Building Bazley's bound for ¹A₁, ³A₁ and ³E in BeH₆⁸⁺ (centred octahedron, R = 2.5 bohr)

Two electrons move in the continuum around fixed nuclei: Be and H(2) are the poles of a regular octahedron and H(3), H(4), H(5) and H(6) go round its equator, all at a distance R from H(1) at its centre, where R = 2.5. In atomic units Ĥ = h₁ + h₂ + 1/r₁₂, with h = −∇²/2 − 1/r_H(1) − 4/r_Be − 1/r_H(2) − 1/r_H(3) − 1/r_H(4) − 1/r_H(5) − 1/r_H(6). Energies omit the nuclear repulsion, 5·1/2.5 + 4/2.5 + 8·1/3.5355 + 4·4/3.5355 + 2·1/5 + 4/5 ≈ 11.588. The point group is C4v, with H(1) at (0, 0, −0.75), Be at (0, 0, 1.75), H(2) at (0, 0, −3.25) and H(3) at (2.50, 0, −0.75) and the others placed by symmetry. In each of the sectors ¹A₁ (totally symmetric), ³A₁ and ³E (transforming like x), the levels are E₀ ≤ E₁ ≤ …, with each multiplet counted once. Which configurations carry the lower bound on E₀?

Bounds are rounded outwards (lower ones down, upper ones up). Gaps and percentages come from the printed numbers.

The states of h below −2.17 are counted by the eigenvalues above 1 of its Birman–Schwinger kernel. Expanding that in 2695 Sturmians, with a bound on the rest, shows that eigenvalue number 23 is at most 0.995, so there are only 22: 8×a₁ + 5×e + 2×b₁ + 2×b₂. Gaussian orbitals |i⟩ approximate those, and 4×a₁ + 2×e more, marked °, allow for correlation. Bounds on their residuals prove h ≥ Σ eᵢ|i⟩⟨i| − 2.17(1 − P), where P projects on all 30. These are the main ones used below, with their radius about the centre of charge, their mean inverse distance from each kind of centre (which shows where they sit) and their e:

orbital | √⟨r²⟩ | ⟨1/r_H(1)⟩ | ⟨1/r_Be⟩ | ⟨1/r_H(2)⟩ | ⟨1/r_H(3)⟩ | e
1a₁ | 1.79 | 0.40 | 4.00 | 0.20 | 0.28 | −9.736
2a₁ | 1.35 | 0.88 | 0.72 | 0.29 | 0.37 | −4.284
1e | 2.02 | 0.42 | 0.94 | 0.21 | 0.31 | −3.760
3a₁ | 1.75 | 0.91 | 0.68 | 0.37 | 0.37 | −3.600
4a₁ | 2.7 | 0.32 | 1.03 | 0.18 | 0.25 | −3.478
2e | 2.3 | 0.52 | 0.45 | 0.30 | 0.44 | −3.213
5a₁ | 2.6 | 0.64 | 0.37 | 0.29 | 0.45 | −2.990
3e | 2.7 | 0.44 | 0.46 | 0.28 | 0.38 | −2.486
4e | 2.9 | 0.45 | 0.36 | 0.31 | 0.35 | −2.411
7a₁ | 3.0 | 0.43 | 0.49 | 0.24 | 0.32 | −2.336
5e | 3.2 | 0.34 | 0.38 | 0.24 | 0.33 | −2.243
9a₁° | 2.3 | 0.71 | 1.24 | 0.22 | 0.31 | −1.950
6e° | 2.4 | 0.38 | 1.46 | 0.20 | 0.29 | −1.684
10a₁° | 2.0 | 1.96 | 0.78 | 0.35 | 0.37 | −1.592
11a₁° | 2.5 | 0.54 | 1.68 | 0.25 | 0.29 | −1.155
12a₁° | 1.9 | 0.47 | 2.96 | 0.24 | 0.31 | −0.754

Without repulsion a configuration has its bare energy, the sum of its e. A state with an electron outside P is only known to lie above −9.736 − 2.17 = −11.906, a ceiling on every bound from these orbitals. Bazley's projection restores part of the repulsion: by Cauchy–Schwarz, 1/r₁₂ is at least the operator that is (Q r₁₂ Q)⁻¹ on a set Q of configurations and 0 elsewhere, so that replacement lowers every level. A bound is set either by an eigenvalue of the matrix inside Q or by something left outside. Q starts from the lowest configuration. Each later step adds the lowest one outside if that holds the bound down, and otherwise the one that gains most at that step. The first few give a certificate: with their bare energies D on a diagonal and a rounded matrix M ≥ Q r₁₂ Q, completing squares in D + M⁻¹ − x leaves as many negative ones as there are eigenvalues below x. That is done with the exact M⁻¹ and shown rounded, without terms under 0.0005, and rounding M and x can leave it a little below the table's row for the same configurations. The conclusions use each table's last row, and not these short certificates.

¹A₁ has 12·13/2 (a₁⊗a₁) + 7·8/2 (e⊗e) + 2·3/2 (b₁⊗b₁) + 2·3/2 (b₂⊗b₂) = 112 configurations. From above, 128 correlated Gaussians give −17.1232, which leaves 2.3488 to recover from bare (1a₁)².

added to Q | its bare energy | bound set by | E₀ ≥ | recovered
(1a₁)² | −9.736 − 9.736 = −19.472 | Q's matrix | −17.645 | 77.8%
1a₁ 4a₁ | −9.736 − 3.478 = −13.214 | Q's matrix | −17.617 | 79.0%
1a₁ 12a₁° | −9.736 − 0.754 = −10.490 | Q's matrix | −17.590 | 80.1%
1a₁ 11a₁° | −9.736 − 1.155 = −10.891 | Q's matrix | −17.573 | 80.8%
1a₁ 9a₁° | −9.736 − 1.950 = −11.686 | Q's matrix | −17.556 | 81.6%
1a₁ 10a₁° | −9.736 − 1.592 = −11.328 | Q's matrix | −17.531 | 82.6%
1a₁ 7a₁ | −9.736 − 2.336 = −12.072 | Q's matrix | −17.519 | 83.1%
all 112 |  | Q's matrix | −17.361 | 89.9%

For the first three, with x = −17.594:

rows of M | rows of M⁻¹, to four decimals | diagonal of D + M⁻¹ − x
0.548  −0.115  −0.100 | 1.8870  0.1598  0.1569 | 0.0090
−0.115  1.388  −0.031 | 0.1598  0.7344  0.0314 | 5.1144
−0.100  −0.031  1.234 | 0.1569  0.0314  0.8239 | 7.9279

The quadratic form is about 7.928(v₃ + 0.020v₁ + 0.004v₂)² + 5.114(v₂ + 0.031v₁)² + 0.0009v₁². Outside Q nothing is below 1a₁ 2a₁ at −14.020, so E₀ ≥ −17.594, against the table's −17.590.

³A₁ has 12·11/2 (a₁⊗a₁) + 7·6/2 (e⊗e) + 2·1/2 (b₁⊗b₁) + 2·1/2 (b₂⊗b₂) = 89 configurations. From above, 128 correlated Gaussians give −13.4568, which leaves 0.5632 to recover from bare 1a₁ 2a₁.

added to Q | its bare energy | bound set by | E₀ ≥ | recovered
1a₁ 2a₁ | −9.736 − 4.284 = −14.020 | Q's matrix | −13.496 | 93.0%
1a₁ 3a₁ | −9.736 − 3.600 = −13.336 | Q's matrix | −13.482 | 95.5%
1a₁ 7a₁ | −9.736 − 2.336 = −12.072 | Q's matrix | −13.480 | 95.9%
1a₁ 5a₁ | −9.736 − 2.990 = −12.726 | Q's matrix | −13.478 | 96.2%
1a₁ 12a₁° | −9.736 − 0.754 = −10.490 | Q's matrix | −13.476 | 96.6%
2a₁ 4a₁ | −4.284 − 3.478 = −7.762 | Q's matrix | −13.475 | 96.8%
1a₁ 11a₁° | −9.736 − 1.155 = −10.891 | Q's matrix | −13.474 | 96.9%
all 89 |  | Q's matrix | −13.464 | 98.7%

For the first three, with x = −13.481:

rows of M | rows of M⁻¹, to four decimals | diagonal of D + M⁻¹ − x
1.906  −0.669  −0.143 | 0.5856  0.1653  0.0391 | 0.0466
−0.669  2.406  −0.154 | 0.1653  0.4638  0.0340 | 0.6088
−0.143  −0.154  2.796 | 0.0391  0.0340  0.3615 | 1.7705

The quadratic form is about 1.771(v₃ + 0.022v₁ + 0.019v₂)² + 0.608(v₂ + 0.271v₁)² + 0.0012v₁². Outside Q nothing is below 1a₁ 4a₁ at −13.214, so E₀ ≥ −13.481, against the table's −13.480.

³E has 12·7 (a₁⊗e) + 7·2 (e⊗b₁) + 7·2 (e⊗b₂) = 112 configurations. From above, 128 correlated Gaussians give −12.7892, which leaves 0.7068 to recover from bare 1a₁ 1e.

added to Q | its bare energy | bound set by | E₀ ≥ | recovered
1a₁ 1e | −9.736 − 3.760 = −13.496 | 1a₁ 2e | −12.949 | 77.4%
1a₁ 2e | −9.736 − 3.213 = −12.949 | Q's matrix | −12.830 | 94.2%
1a₁ 6e° | −9.736 − 1.684 = −11.420 | Q's matrix | −12.824 | 95.1%
1a₁ 5e | −9.736 − 2.243 = −11.979 | Q's matrix | −12.819 | 95.8%
1a₁ 4e | −9.736 − 2.411 = −12.147 | Q's matrix | −12.815 | 96.3%
1e 4a₁ | −3.760 − 3.478 = −7.238 | Q's matrix | −12.813 | 96.6%
4a₁ 6e° | −3.478 − 1.684 = −5.162 | Q's matrix | −12.812 | 96.8%
all 112 |  | Q's matrix | −12.801 | 98.3%

For the first three, with x = −12.826:

rows of M | rows of M⁻¹, to four decimals | diagonal of D + M⁻¹ − x
1.457  −0.491  −0.200 | 0.7474  0.1336  0.1168 | 0.0774
−0.491  2.915  −0.193 | 0.1336  0.3699  0.0654 | 0.2469
−0.200  −0.193  1.500 | 0.1168  0.0654  0.6907 | 2.0967

The quadratic form is about 2.097(v₃ + 0.056v₁ + 0.031v₂)² + 0.245(v₂ + 0.531v₁)² + 0.0019v₁². Outside Q nothing is below 1a₁ 3e at −12.222, so E₀ ≥ −12.826, against the table's −12.824.

Taking out of the full Q every configuration with an orbital of one symmetry lowers the bounds by:

orbitals | ¹A₁ | ³A₁ | ³E
a₁ | 2.111 (to bare (1a₁)²) | 0.556 (to bare 1a₁ 2a₁) | 0.695 (to bare 1a₁ 1e)
e | 0.042 | 0.002 | 0.695 (to bare 1a₁ 1e)
b₁ | under 0.001 | under 0.001 | 0.001
b₂ | under 0.001 | under 0.001 | 0.001

The full bounds took 83 s. In the vector that attains each (uncertified), the slack comes from the projected repulsion and from replacing h by e. Those two parts reach from the unrounded bound up to that vector's own true energy, and so need not add up to the gap to the Gaussians' upper bound. That gap is also given relative to the ionization energy (the ion's ground energy, from a separate trial function, less this level's upper bound: −9.733 + 17.123 = 7.390 for ¹A₁, −9.733 + 13.456 = 3.723 for ³A₁, −9.733 + 12.789 = 3.056 for ³E).

sector | leading weights | true − projected repulsion | ⟨h₁ + h₂⟩ − bare | gap
¹A₁ | (1a₁)² 0.989, 1a₁ 4a₁ 0.0025 | 2.2741 − 2.0345 = 0.2396 | 0.0207 | 0.2378 (3.2%)
³A₁ | 1a₁ 2a₁ 0.910, 1a₁ 3a₁ 0.084, 1a₁ 4a₁ 0.0019 | 0.4942 − 0.4922 = 0.0020 | 0.0051 | 0.0072 (0.19%)
³E | 1a₁ 1e 0.715, 1a₁ 2e 0.277, 1a₁ 5e 0.0022 | 0.5370 − 0.5306 = 0.0064 | 0.0095 | 0.0118 (0.39%)